A ladder of bounds on the lowest ¹Σ⁺, ³Σ⁺ and ³Π levels of BHe⁵⁺ at R = 0.8 bohr

Two electrons move in the continuum around fixed nuclei: B and He are a distance R apart, where R = 0.8. In atomic units Ĥ = h₁ + h₂ + 1/r₁₂, with h = −∇²/2 − 5/r_B − 2/r_He. Energies omit the nuclear repulsion, 10/0.8 = 12.5. The point group is C∞v, of whose rotations about the z axis only multiples of 45° are used to sort the states. In each of the sectors ¹Σ⁺ (totally symmetric), ³Σ⁺ and ³Π (transforming like x), the levels are E₀ ≤ E₁ ≤ …, with each multiplet counted once. Enclose E₀.

Bounds are rounded outwards (lower ones and ρ down, upper ones up). Percentage gaps come from the printed numbers.

The simplest bound unites the centres. With the hydrogen-like g_A = −∇²/2 − 7/r_A, h = (5/7)g_B + (2/7)g_He, so dropping the repulsion and filling each g's shells gives at least −49 for singlets (1s²) and −30.625 for triplets (1s 2s). The states of h below −1.21 are counted by the eigenvalues above 1 of its Birman–Schwinger kernel. Expanding that in 1300 Sturmians, with a bound on the rest, shows that eigenvalue number 31 is at most 0.936, so there are only 30: 10×σ + 6×π + 3×δ + φ. Gaussian orbitals |i⟩ approximate those, and 7×σ + 3×π + δ more allow for correlation. Bounds on their residuals prove h ≥ Σ eᵢ|i⟩⟨i| − 1.21(1 − P), where P projects on all 45. These are the main ones used below, with their radius about the centre of charge, their mean inverse distance from each kind of centre (which shows where they sit) and their e:

orbital | √⟨r²⟩ | ⟨1/r_B⟩ | ⟨1/r_He⟩ | e
1σ | 0.404 | 4.97 | 1.30 | −15.045
2σ | 0.772 | 1.53 | 2.55 | −7.050
1π | 0.948 | 1.39 | 1.06 | −5.079
3σ | 1.23 | 1.35 | 0.75 | −4.539
4σ | 1.4 | 0.94 | 1.03 | −3.026
5σ | 1.9 | 0.72 | 0.90 | −2.886
2π | 1.6 | 0.79 | 0.82 | −2.778
3π | 2.2 | 0.67 | 0.57 | −2.406
4π | 2.7 | 0.45 | 0.46 | −1.555

¹Σ⁺ has 17·18/2 (σ⊗σ) + 9·10/2 (π⊗π) + 4·5/2 (δ⊗δ) + 1·2/2 (φ⊗φ) = 209 configurations. ³Σ⁺ has 17·16/2 (σ⊗σ) + 9·8/2 (π⊗π) + 4·3/2 (δ⊗δ) = 178 configurations. ³Π has 17·9 (σ⊗π) + 9·4 (π⊗δ) + 4·1 (δ⊗φ) = 193 configurations. Without repulsion a configuration has its bare energy, the sum of its e. A state with an electron outside P is only known to lie above −15.045 − 1.21 = −16.255, a ceiling on every bound from these orbitals. Bazley's projection restores part of the repulsion: by Cauchy–Schwarz, 1/r₁₂ is at least the operator that is (Q r₁₂ Q)⁻¹ on a set Q of configurations and 0 elsewhere, so that replacement lowers every level.

Alone in Q, a configuration is lifted by 1/⟨r₁₂⟩, which is less than its true ⟨1/r₁₂⟩, while the others stay at their bare energies. The lowest few are:

sector | configuration | bare | ⟨r₁₂⟩ | bare + 1/⟨r₁₂⟩ | ⟨1/r₁₂⟩
¹Σ⁺ | (1σ)² | −15.045 − 15.045 = −30.090 | 0.4413 | −27.82 | 3.10
¹Σ⁺ | 1σ 2σ | −15.045 − 7.050 = −22.095 | 0.8614 | −20.93 | 1.55
¹Σ⁺ | 1σ 3σ | −15.045 − 4.539 = −19.584 | 1.089 | −18.67 | 1.29
¹Σ⁺ | 1σ 4σ | −15.045 − 3.026 = −18.071 | 1.394 | −17.35 | 0.947
³Σ⁺ | 1σ 2σ | −15.045 − 7.050 = −22.095 | 0.9330 | −21.02 | 1.24
³Σ⁺ | 1σ 3σ | −15.045 − 4.539 = −19.584 | 1.119 | −18.69 | 1.06
³Σ⁺ | 1σ 4σ | −15.045 − 3.026 = −18.071 | 1.406 | −17.36 | 0.876
³Σ⁺ | 1σ 5σ | −15.045 − 2.886 = −17.931 | 1.847 | −17.39 | 0.654
³Π | 1σ 1π | −15.045 − 5.079 = −20.124 | 0.9666 | −19.09 | 1.24
³Π | 1σ 2π | −15.045 − 2.778 = −17.823 | 1.559 | −17.18 | 0.768
³Π | 1σ 3π | −15.045 − 2.406 = −17.451 | 2.031 | −16.96 | 0.626
³Π | 1σ 4π | −15.045 − 1.555 = −16.600 | 2.565 | −16.21 | 0.448

With Q made of all configurations of the lowest orbitals (13 s in all), each sector's first two levels are bounded as follows:

orbitals | size of Q in ¹Σ⁺ | E₀ ≥ | E₁ ≥ | size of Q in ³Σ⁺ | E₀ ≥ | E₁ ≥ | size of Q in ³Π | E₀ ≥ | E₁ ≥
1 | 1 | −27.825 | −22.095 | 0 | −22.095 | −19.584 | 0 | −20.124 | −17.823
2 | 3 | −27.777 | −20.890 | 1 | −21.024 | −19.584 | 0 | −20.124 | −17.823
4 | 4 | −27.769 | −20.888 | 1 | −21.024 | −19.584 | 2 | −19.088 | −17.823
5 | 7 | −27.722 | −20.884 | 3 | −21.013 | −18.683 | 3 | −19.081 | −17.823
7 | 16 | −27.710 | −20.839 | 10 | −20.986 | −18.679 | 5 | −19.081 | −17.823
13 | 22 | −27.706 | −20.837 | 13 | −20.985 | −18.677 | 18 | −19.043 | −17.172
17 | 52 | −27.689 | −20.822 | 39 | −20.974 | −18.649 | 30 | −19.041 | −17.171
30 | 83 | −27.682 | −20.821 | 63 | −20.973 | −18.641 | 81 | −19.030 | −17.149
37 | 134 | −27.608 | −20.763 | 109 | −20.942 | −18.605 | 131 | −18.995 | −17.120
45 | 209 | −27.335 | −20.667 | 178 | −20.898 | −18.576 | 193 | −18.957 | −17.114

For a normalized ψ of K symmetrized correlated Gaussians, λ = ⟨Ĥ⟩ is an upper bound and r = (Ĥ − λ)ψ is the residual. If λ < ρ ≤ E₁, then (Ĥ − E₀)(Ĥ − ρ) ≥ 0, which gives Temple's E₀ ≥ λ − ‖r‖²/(ρ − λ). Even with half its kinetic energy, h is certified to stay above −29. So with T the electrons' kinetic energy and any s > 0, Ĥ + c ≥ (T + s)/2 for c = 58 + s/2. Dividing the product by Ĥ + c discounts the residual's short wavelengths, and gives the weighted bound E₀ ≥ λ − μ(ρ + c)/(ρ − λ) for a certified μ ≥ 2⟨r|(T + s)⁻¹|r⟩. Both norms are rounded up far enough to cover the rounding of λ.

¹Σ⁺ has ρ = −20.667, s = 20 and c = 68:

K | λ | ‖r‖² | μ | Temple's bound | weighted bound | seconds
2 | −26.578 | 298 | 1.13 | −77.0 | −35.627 | 0.04
4 | −26.974 | 206 | 0.323 | −59.7 | −29.399 | 0.08
8 | −27.111 | 105 | 0.0761 | −43.5 | −27.670 | 0.1
16 | −27.1411 | 48.4 | 0.0116 | −34.62 | −27.2260 | 0.3
32 | −27.14592 | 18.7 | 0.00120 | −30.04 | −27.15469 | 0.7
64 | −27.146377 | 6.66 | 0.000103 | −28.18 | −27.147130 | 1.6
128 | −27.1464141 | 3.12 | 5.62×10⁻⁶ | −27.628 | −27.1464552 | 5.5

In the last row ρ − λ = 6.4794141, so the weighted bound subtracts 5.62×10⁻⁶·47.333/6.4794141 ≤ 0.0000411.

³Σ⁺ has ρ = −18.576, s = 20 and c = 68:

K | λ | ‖r‖² | μ | Temple's bound | weighted bound | seconds
4 | −20.566 | 143 | 0.356 | −92.5 | −29.408 | 0.09
8 | −20.789 | 102 | 0.169 | −66.9 | −24.564 | 0.2
16 | −20.870 | 52.7 | 0.0324 | −43.9 | −21.569 | 0.5
32 | −20.884 | 26.4 | 0.00568 | −32.4 | −21.006 | 1
64 | −20.88730 | 9.84 | 0.000405 | −25.15 | −20.89597 | 2.1
128 | −20.887458 | 3.15 | 3.87×10⁻⁵ | −22.26 | −20.888286 | 5.4
256 | −20.887471 | 2.47 | 7.44×10⁻⁶ | −21.96 | −20.887631 | 17

In the last row ρ − λ = 2.311471, so the weighted bound subtracts 7.44×10⁻⁶·49.424/2.311471 ≤ 0.000160.

³Π has ρ = −17.114, s = 20 and c = 68 (its Gaussians also reach ³Φ, which Bazley's bound puts above −16.255):

K | λ | ‖r‖² | μ | Temple's bound | weighted bound | seconds
4 | −18.791 | 126 | 0.243 | −94.0 | −26.165 | 0.07
8 | −18.900 | 77.9 | 0.0759 | −62.6 | −21.063 | 0.2
16 | −18.937 | 35.2 | 0.0116 | −38.3 | −19.261 | 0.5
32 | −18.9425 | 13.9 | 0.00150 | −26.55 | −18.9843 | 1.0
64 | −18.94319 | 6.33 | 0.000219 | −22.41 | −18.94929 | 2.9
128 | −18.94326 | 3.18 | 4.73×10⁻⁵ | −20.69 | −18.94458 | 8.3
256 | −18.943282 | 2.88 | 1.39×10⁻⁵ | −20.52 | −18.943669 | 35

In the last row ρ − λ = 1.829282, so the weighted bound subtracts 1.39×10⁻⁵·50.886/1.829282 ≤ 0.000387.

Here are the lower bounds together. In brackets is each one's gap to the best upper bound, relative to the ionization energy (the ion's ground energy, from a separate trial function, less this level's upper bound: −15.044 + 27.146 = 12.102 for ¹Σ⁺, −15.044 + 20.887 = 5.843 for ³Σ⁺, −15.044 + 18.943 = 3.899 for ³Π).

method | ¹Σ⁺ | ³Σ⁺ | ³Π
united centres | −49 (181%) | −30.625 (167%) | −30.625 (300%)
bare | −30.090 (24%) | −22.095 (21%) | −20.124 (30%)
Bazley, one configuration | −27.825 (5.6%) | −21.024 (2.3%) | −19.090 (3.8%)
Bazley, 45 orbitals | −27.335 (1.6%) | −20.898 (0.18%) | −18.957 (0.35%)
Temple | −27.628 (4.0%) | −21.96 (18%) | −20.52 (40%)
weighted | −27.1464552 (0.00034%) | −20.887631 (0.0027%) | −18.943669 (0.0099%)
E₀ ∈ | [−27.1464552, −27.1464141] | [−20.887631, −20.887471] | [−18.943669, −18.943282]

³Σ⁺ − ¹Σ⁺ is in [6.2587831, 6.2589842], and the first row whose bound on ³Σ⁺ proves that order is "bare". ³Π − ¹Σ⁺ is in [8.2027451, 8.2031732], and the first row whose bound on ³Π proves that order is "bare". Adding 12.5 for the centres puts ¹Σ⁺ above −14.647, at least 7.325 above separated ground-state B³⁺ + He²⁺ (at most −(5 − 5/16)² ≤ −21.972, by a screened 1s² trial function). Adding 12.5 for the centres puts ³Σ⁺ above −8.388, at least 6.112 above separated ground-state B⁴⁺ + He⁺ (−25/2 − 2 = −14.5). The lowest triplet is ³Σ⁺, as the same methods give ³Π ≥ −18.943669, ³Δ ≥ −16.955 and at least −16.255 in every other sector. The last trial functions have these means, which are not bounds (Σ runs over the electrons, and equivalent centres are averaged):

state | kinetic energy | r₁₂ | 1/r₁₂ | Σ1/r_B | Σ1/r_He
¹Σ⁺ | 21.797 | 0.488 | 2.783 | 9.286 | 2.648
³Σ⁺ | 17.449 | 0.980 | 1.174 | 6.383 | 3.798
³Π | 15.412 | 1.07 | 1.121 | 6.166 | 2.322